An angle-dependent inverse-square term in three dimensions

(a) In polar coordinates in three dimensions, let K = −∇² − 1/r + V(θ)/r² with V = 16 cos θ + 2 cos²θ (ħ²/2m = 1). Decide whether K is bounded below, and if so enclose its lowest energy E₀.
(b) As in (a), with V = 16 cos θ + 10 cos²θ.
(c) As in (a), with V = 16 cos θ + 16 cos²θ.

Bounds are rounded outwards (lower ones down, upper ones up). Gaps and percentages come from the rounded numbers as printed.

(a) Let Λ be the lowest level of the angular operator H = L² + V. The radial problem has Λ/r², so by Hardy's inequality K is bounded below if Λ > −1/4, and not if Λ < −1/4. The ground state of H has no node, so work among functions of θ alone. The angular Laplacian is Δψ = ψ″ + ψ′ cot θ, with weight sin θ. With c = cos θ ∈ [−1, 1], V = 2c² + 16c.

For real W(θ), integrating ‖ψ′ + Wψ‖² by parts gives H = A†A + U, with A = d/dθ + W and U = V + div W − W², where div W = W′ + W cot θ. As A†A ≥ 0, Λ ≥ inf U, and a number lies under U if the difference can be written with no negative term. With W = (bc + a) sin θ, U = b²c⁴ + 2abc³ + (a² − b² + 3b + 2)c² + (−2ab + 2a + 16)c − a² − b, and inf U is largest near a = −2.99 and b = −0.738. For W = (−7c/10 − 59/20) sin θ,
  div W = −21c²/10 − 59c/10 + 7/10 and W² = −49c⁴/100 − 413c³/100 − 657c²/80 + 413c/100 + 3481/400
  U = 49c⁴/100 + 413c³/100 + 649c²/80 + 597c/100 − 3201/400
  U + 951/100 = (c + 7/10)²[(c + 1)(49c/100 + 1477/500) + 121/1250] + (283c/25000 + 197/15625) ≥ 0
so Λ ≥ −951/100 = −9.51.

Take ψ = 1 − 5c + 5c², so that ψ′ = (5 − 10c) sin θ. Averaging over the normalized measure, ⟨cⁿ⁺²⟩/⟨cⁿ⟩ = (n + 1)/(n + 3) and odd moments vanish, so ⟨c²⟩ = 1/3, ⟨c⁴⟩ = 1/5 and ⟨c⁶⟩ = 1/7. Then
  norm = ⟨25c⁴ − 50c³ + 35c² − 10c + 1⟩ = 5 + 35/3 + 1 = 53/3
  kinetic = ⟨−100c⁴ + 100c³ + 75c² − 100c + 25⟩ = −20 + 25 + 25 = 30
  potential = ⟨50c⁶ + 300c⁵ − 730c⁴ + 540c³ − 158c² + 16c⟩ = 50/7 − 146 − 158/3 = −4022/21
and Λ ≤ (30 − 4022/21)/(53/3) = −64/7 < −9.14.

So −9.51 ≤ Λ ≤ −9.14, a gap of 4.0% of Λ's distance from the Hardy limit (9.22). Numerically (uncertified) Λ ≈ −9.467. On the same scale the lower bound misses it by 0.47%, and the upper by 3.5%. As Λ < −1/4, K is unbounded below: shrinking a state sends its energy to −∞.

(b) With c = cos θ ∈ [−1, 1], V = 10c² + 16c.

With W = (bc + a) sin θ, U = b²c⁴ + 2abc³ + (a² − b² + 3b + 10)c² + (−2ab + 2a + 16)c − a² − b, and inf U is largest near a = −2.37 and b = −1.63. For W = (−5c/3 − 12/5) sin θ,
  div W = −5c² − 24c/5 + 5/3 and W² = −25c⁴/9 − 8c³ − 671c²/225 + 8c + 144/25
  U = 25c⁴/9 + 8c³ + 1796c²/225 + 16c/5 − 307/75
  U + 227/50 = (25/9)(c² + 36c/25 + 2/5)² + 1/450 ≥ 0
so Λ ≥ −227/50 = −4.54.

Take ψ = 1 − 5c/2 + 3c²/2, so that ψ′ = (5/2 − 3c) sin θ. Averaging over the normalized measure, ⟨cⁿ⁺²⟩/⟨cⁿ⟩ = (n + 1)/(n + 3) and odd moments vanish, so ⟨c²⟩ = 1/3, ⟨c⁴⟩ = 1/5 and ⟨c⁶⟩ = 1/7. Then
  norm = ⟨9c⁴/4 − 15c³/2 + 37c²/4 − 5c + 1⟩ = 9/20 + 37/12 + 1 = 68/15
  kinetic = ⟨−9c⁴ + 15c³ + 11c²/4 − 15c + 25/4⟩ = −9/5 + 11/12 + 25/4 = 161/30
  potential = ⟨45c⁶/2 − 39c⁵ − 55c⁴/2 + 98c³ − 70c² + 16c⟩ = 45/14 − 11/2 − 70/3 = −538/21
and Λ ≤ (161/30 − 538/21)/(68/15) = −4253/952 < −4.467.

So −4.540 ≤ Λ ≤ −4.467, a gap of 1.7% of Λ's distance from the Hardy limit (4.23). Numerically (uncertified) Λ ≈ −4.4835. On the same scale the lower bound misses it by 1.3%, and the upper by 0.39%. As Λ < −1/4, K is unbounded below: shrinking a state sends its energy to −∞.

(c) With c = cos θ ∈ [−1, 1], V = 16c² + 16c.

With W = (bc + a) sin θ, U = b²c⁴ + 2abc³ + (a² − b² + 3b + 16)c² + (−2ab + 2a + 16)c − a² − b, and inf U is largest near a = −2.10 and b = −2.70. For W = (−27c/10 − 21/10) sin θ,
  div W = −81c²/10 − 21c/5 + 27/10 and W² = −729c⁴/100 − 567c³/50 + 72c²/25 + 567c/50 + 441/100
  U = 729c⁴/100 + 567c³/50 + 251c²/50 + 23c/50 − 171/100
  U + 87/50 = (729/100)(c² + 7c/9 + 1/24)² + (1/400)(c − 5/2)² + 11/6400 ≥ 0
so Λ ≥ −87/50 = −1.74.

Take ψ = 1 − c, so that ψ′ = sin θ. Averaging over the normalized measure, ⟨cⁿ⁺²⟩/⟨cⁿ⟩ = (n + 1)/(n + 3) and odd moments vanish, so ⟨c²⟩ = 1/3 and ⟨c⁴⟩ = 1/5. Then
  norm = ⟨c² − 2c + 1⟩ = 1/3 + 1 = 4/3
  kinetic = ⟨−c² + 1⟩ = −1/3 + 1 = 2/3
  potential = ⟨16c⁴ − 16c³ − 16c² + 16c⟩ = 16/5 − 16/3 = −32/15
and Λ ≤ (2/3 − 32/15)/(4/3) = −11/10 = −1.1.

So −1.74 ≤ Λ ≤ −1.10, a gap of 47% of Λ's distance from the Hardy limit (1.36). Numerically (uncertified) Λ ≈ −1.609. On the same scale the lower bound misses it by 9.6%, and the upper by 37%. As Λ < −1/4, K is unbounded below: shrinking a state sends its energy to −∞.